Sums of squares for a spin-½ chain with XIZ and XX terms

Each site n ∈ ℤ has a spin ½, with Pauli matrices Xₙ, Yₙ, Zₙ, and

H = Σₙ [−XₙZₙ₊₂ + 2 XₙXₙ₊₁].

Bound the ground-state energy per site, e, by writing H as a constant plus squares.

Bounds are rounded outwards (lower ones down, upper ones up). Gaps come from the printed numbers.

Term by term, e ≥ −3. Anticommuting terms do better: (−X₁Z₃ + 2X₂X₃)² = 5, so e ≥ −√5 ≥ −2.237.

A square A†A has a nonnegative mean, and a Pauli string's lies in [−1, 1]. Write ≃ for equality once summed over translates.
A = 10 + 2X₁Z₂ + Z₁Z₂ + 9X₂X₃ − 2X₂Z₃ − 5X₁Z₃ has A†A = 215 + 20X₁X₂ + 40X₁Z₂ + 20Z₁Z₂ + 180X₂X₃ − 40X₂Z₃ − 20Z₂Z₃ − 100X₁Z₃ ≃ 215 + 200X₁X₂ − 100X₁Z₃.
The summand of H is then ≃ 0.01 A†A − 2.15, so e ≥ −2.15.

Matrix-product states of bond dimension χ give e ≤ −2.1211 (χ = 2) and −2.122636 (χ = 4 to 32). The best product state found has −2.118034, which puts the correlation energy at about 0.004602. Gaps to −2.122636 below are fractions of that.

A semidefinite program finds the best squares built from all strings, of limited length, in a window of sites, with leftover terms of H bounded by their size:

most factors | most sites spanned | window | strings | e ≥ | gap | time
1 | 1 | 4 | 13 | −2.599 | 104× | 0.02 s
1 | 1 | 12 | 37 | −2.599 | 104× | 0.03 s
2 | 2 | 4 | 40 | −2.136 | 290% | 0.03 s
2 | 2 | 10 | 112 | −2.1273 | 101% | 0.1 s
2 | 3 | 6 | 100 | −2.1247 | 45% | 0.1 s
3 | 3 | 4 | 112 | −2.136 | 290% | 0.07 s
3 | 3 | 6 | 208 | −2.12278 | 3.1% | 0.7 s
2 | 3 | 10 | 184 | −2.1243 | 36% | 0.9 s
3 | 3 | 8 | 304 | −2.122691 | 1.2% | 4 s
3 | 4 | 6 | 397 | −2.122690 | 1.2% | 4 s

So −2.122690 ≤ e ≤ −2.122636. The lower bound comes from the row (3, 4, 6), by a separate certificate that is not printed.

uncertified mean | best row's optimum | trial state
XₙZₙ₊₂ | 0.240 | 0.240
XₙXₙ₊₁ | −0.941 | −0.941